The hyperfine ground state of a manganese ion with 27 nuclei

A spin 2, S₁, has H = Σ A S₁·I (model values, MHz) with 1 × ⁵⁵Mn (I = 5/2, A = 50), 2 × ¹⁴N (I = 1, A = 20), 12 × ¹⁴N (I = 1, A = 15) and 12 × ¹⁴N (I = 1, A = 5). Bound the lowest energy E₀.

Bounds are rounded outwards (lower ones down, upper ones up), term by term in the sums for δ. Errors come from the printed bounds.

E₀ is at least the sum of the minima of H's parts, and for spins a ≤ b a dot product lies between −a(b+1) and ab. Nucleus by nucleus, E₀ ≥ −50×2×(5/2 + 1) − 2×20×1×(2 + 1) − 12×15×1×(2 + 1) − 12×5×1×(2 + 1) = −1190.

Call the groups' total spins S₂ to S₅. A star of bonds has no sign problem, so by Perron–Frobenius the ground state has each at its largest size, K = 5/2 for S₂, 2×1 = 2 for S₃, 12×1 = 12 for S₄ and 12×1 = 12 for S₅. Lieb–Mattis gives its total spin, S = |5/2 + 2 + 12 + 12 − 2| = 53/2. The collinear state gives E₀ ≤ −2×(50×5/2 + 20×2 + 15×12 + 5×12) = −810, and group by group E₀ ≥ −50×2×(5/2 + 1) − 20×2×(2 + 1) − 15×2×(12 + 1) − 5×2×(12 + 1) = −990.

Slice the couplings into nested layers, each with one coupling to a sum of spins S(…):
  30 S₁·S₂ ≥ −30×2×(5/2 + 1) = −210
  5 S₁·S(2,3) ≥ −5×2×(9/2 + 1) = −55
  10 S₁·S(2,3,4) ≥ −10×2×(33/2 + 1) = −350
  5 S₁·S(2,3,4,5) ≥ −5×2×(57/2 + 1) = −295
So E₀ ≥ −910.

Split S₁ into 4 spins 1/2, and minimize each alone. For spin 1/2 and A > 0 the ground state has every group up and the central spin down, mixed with single flip-flops. Its energy is −ΣAK/2 − δ, where the secular equation reads δ = Σ A²K/(2ΣAK + 2δ − A). Here 2ΣAK = 810 and A²K = 50²×5/2 = 6250, 20²×2 = 800, 15²×12 = 2700, 5²×12 = 300. The right side falls with δ, so upper and lower bounds alternate, starting from half the largest A:
  δ ≤ 25 gives δ ≥ 6250/810 + 800/840 + 2700/845 + 300/855 ≥ 7.71 + 0.95 + 3.19 + 0.35 = 12.2
  δ ≥ 12.2 gives δ ≤ 6250/784.4 + 800/814.4 + 2700/819.4 + 300/829.4 ≤ 7.97 + 0.99 + 3.3 + 0.37 = 12.63
  δ ≤ 12.63 gives δ ≥ 6250/785.26 + 800/815.26 + 2700/820.26 + 300/830.26 ≥ 7.959 + 0.981 + 3.291 + 0.361 = 12.592
  δ ≥ 12.592 gives δ ≤ 6250/785.184 + 800/815.184 + 2700/820.184 + 300/830.184 ≤ 7.96 + 0.982 + 3.292 + 0.362 = 12.596
So E₀ ≥ −4×(810/4 + 12.596) = −860.384.

From above, couple spins of sizes a and b to c (a ⊗ b → c), step by step. In a coupled state Sᵢ acts as gᵢS(X) (projection theorem), with g = 1 at first. Joining X to Y adds the energy G times the product S(X)·S(Y), where G = Σ A gᵢgⱼ over the bonds between them:
  Align S(2,3,4) to 33/2: g = 4/33 for spin 2, 5/33 for spin 5/2 and 8/11 for spin 12.
  S₁ with S(2,3,4), 2 ⊗ 33/2 → 29/2: product (224.75 − 6 − 288.75)/2 = −35, G = 50×(5/33) + 20×(4/33) + 15×(8/11) = 230/11, energy −8050/11; g scales by (6 − 35)/224.75 = −4/31 and 35/31.
  S(1,2,3,4) with S₅, 29/2 ⊗ 12 → 53/2: product (728.75 − 224.75 − 156)/2 = 174, G = 5×(−4/31) = −20/31, energy −3480/31.
So E₀ ≤ −8050/11 − 3480/31 < −844.07, with S = 53/2.

Diagonalizing 70 states certifies −858.01 ≤ E₀ ≤ −858.00 MHz. Measured from the upper end, and relative to the 48 that it gains below the collinear state, the errors are 692% for nuclei, 275% for groups, 108% for layers, 5.0% for δ and 29% for the coupled state. At total Sᶻ = 53/2, ⟨Sᶻ⟩ ≈ −1.878 for S₁, 2.430 for S₂, 1.989 for S₃, 11.963 for S₄ and 11.996 for S₅.